The best shape of cluster for the Kondo–Heisenberg model on the kagome lattice at n = 4/3

Spin-½ electrons move on an infinite two-dimensional lattice with sites A, B and C in each cell. Each site i also has a localized spin ½, labelled i′. Each cell's bonds, with the far end's cell offset in brackets, are A–B, A–C, B–C, B–A(1,0), C–A(0,1), B–C(1,−1). Each site has four bonds.

  H = Σ_bonds [−t T_ij + J′ S_i′·S_j′] + Σ_sites J_K S_i·S_i′,

with T_ij = Σ_σ (c†_iσ c_jσ + h.c.), n_i = n_i↑ + n_i↓ and S_i the spin at i. Here t = 1, J′ = 0.2 and J_K = −8. There are n = 4/3 electrons per site, or 4 per cell, and e is the ground-state energy per site.

Which of these clusters of five sites gives the highest lower bound on e? Sites are named by position, so B10 is site B of cell (1,0).
  (a) B00 C00 A01 B01 A10
  (b) A00 B00 C00 A01 B01
  (c) A00 B00 C00 A01 A10
  (d) A01 B01 C01 C10 A11

Bounds are rounded outwards (lower ones down, upper ones up). Gaps come from the printed numbers.

Averaging a ground state over the lattice's symmetries keeps its energy and gives equivalent terms equal means. All sites are equivalent. So if a cluster operator h has the same total coefficient, for each type of term, as one cell of H − μ Σ n_i, then 3e − 4μ = ⟨h⟩, which is at least the lowest level λ of h over all sectors of particle number and Sᶻ. Each bound has its own best μ, and a cluster's means refer to a mixture of the lowest states of h with the right density. A cell has six bonds, so with the sites numbered as listed, equal weights are:
cluster | bonds | shape | weight of a bond | of a site
(a) | 12 15 23 34 | path | 3/2 | 3/5
(b) | 12 13 23 34 45 | triangle, two dangling sites | 6/5 | 3/5
(c) | 12 13 23 25 34 | triangle, two dangling sites | 6/5 | 3/5
(d) | 12 13 23 24 25 45 | two triangles | 1 | 3/5

Upper bounds come from trial states. Uncorrelated sites, filled at random so as to minimize just the on-site terms, have energy −4/3. A Fermi sea among frozen local spins (hardly any net spin) gives e ≤ −2.1841. Separate strips holding 5/6 of the bonds, in matrix-product states of bond dimension 120, give e ≤ −2.1684. A gap is the distance from a lower bound to −2.1841, relative to the energy −4/3 + 2.1841 ≈ 0.8508 gained over the uncorrelated sites.

Each bound is at its best μ. N lists the particle numbers in one optimal mixture, with uncertified probabilities.
cluster | equal weights | optimized weights | gap | N | seconds
(a) | −3.2030 | −3.1217 | 110% | 6 (0.33), 7 (0.67) | 2
(b) | −2.7648 | −2.5114 | 38% | 6 (0.33), 7 (0.67) | 5
(c) | −2.8091 | −2.4933 | 36% | 6 (0.33), 7 (0.67) | 4
(d) | −2.4908 | −2.4169 | 27% | 6 (0.33), 7 (0.67) | 2

Cluster (d) is best either way. Here a cluster with more bonds always gives the better optimized bound. Reweighting helps (c) most, by 0.3158.

The weights of (a), at μ = 2.89, round to
  h = −4.07(T_12 + T_23)/2 − 1.93(T_15 + T_34)/2 − 12.39(S_1·S_1′ + S_3·S_3′)/2 − 8.38 S_2·S_2′ − 3.23(S_4·S_4′ + S_5·S_5′)/2 + 0.81(S_1′·S_2′ + S_2′·S_3′)/2 + 0.39(S_1′·S_5′ + S_3′·S_4′)/2 − 4.41(n_1 + n_3)/2 − 3.05 n_2 − 1.21(n_4 + n_5)/2.
With 0, 1, 2, … electrons the lowest levels are about −0.56, −7.53, −13.29, −17.04, −19.09, −20.33, −20.925, −20.925, −20.73, −19.63, −17.90. The proved minimum gives e ≥ [−20.9250 + 2.89 × 4]/3 ≥ −3.1217.

The weights of (c), at μ = 2.7, round to
  h = −3.56(T_12 + T_13)/2 − 1.91 T_23 − 0.53(T_25 + T_34)/2 − 6.15 S_1·S_1′ − 16.5(S_2·S_2′ + S_3·S_3′)/2 − 1.35(S_4·S_4′ + S_5·S_5′)/2 + 0.81(S_1′·S_2′ + S_1′·S_3′)/2 + 0.39 S_2′·S_3′ − 2.26 n_1 − 5.45(n_2 + n_3)/2 − 0.39(n_4 + n_5)/2.
The levels are about −0.31, −8.00, −14.54, −16.90, −17.51, −17.93, −18.278, −18.281, −18.256, −17.76, −16.51. The proved minimum gives e ≥ [−18.2812 + 2.7 × 4]/3 ≥ −2.4938. A separate certificate, not shown, has less rounded coefficients, and its own minimum over all particle numbers gives −2.4933.

For (d), at μ = 2.44, h is the sum over rows of the coefficient times the average of the operators.
operators | equal share | mean at equal shares (uncertified) | optimized coefficient, rounded
T_ij, total −6:
  T_12, T_23, T_24, T_25 | 2/3 | 0.59 | −4.42
  T_13, T_45 | 1/3 | 0.73 | −1.58
S_i·S_i′, total −24:
  S_1·S_1′, S_3·S_3′, S_4·S_4′, S_5·S_5′ | 4/5 | 0.15 | −12.91
  S_2·S_2′ | 1/5 | 0.14 | −11.09
S_i′·S_j′, total 1.2:
  S_1′·S_2′, S_2′·S_3′, S_2′·S_4′, S_2′·S_5′ | 2/3 | −0.25 | 0.71
  S_1′·S_3′, S_4′·S_5′ | 1/3 | 0.25 | 0.49
n_i, total −7.32:
  n_1, n_3, n_4, n_5 | 4/5 | 1.36 | −4.24
  n_2 | 1/5 | 1.21 | −3.08
The levels are about −0.37, −7.24, −11.27, −13.75, −15.78, −16.76, −17.010, −17.011, −16.75, −16.46, −15.01. The proved minimum gives e ≥ [−17.0107 + 2.44 × 4]/3 = −2.4169. Equal weights let ⟨S_1′·S_3′⟩ exceed ⟨S_1′·S_2′⟩ by 0.50, and the optimum brings both to about −0.13.

The gap 0.2328 of (d) splits among the terms of H by the difference of their uncertified means:
term | coefficient per site | mean in the bound | in the best trial state | part of the gap
T_ij | −2 | 0.5923 | 0.5053 | 0.1740
S_i·S_i′ | −8 | 0.1477 | 0.1498 | −0.0168
S_i′·S_j′ | 0.4 | −0.1259 | 0.0625 | 0.0754
These approximate parts add up to 0.2326.

Two shapes can share H, each adding its own λ. Pairing (d) with (c) gains nothing at this precision. No other pair was tried.

Result: −2.4169 ≤ e ≤ −2.1841, a gap of 27%. The lower bound comes from cluster (d), as worked above.

With J_K and J′ set to zero, the optimized bounds become (a) −2.3095, (b) −1.3334, (c) −1.3334 and (d) −1.3334, so now (b), (c) and (d) tie for best.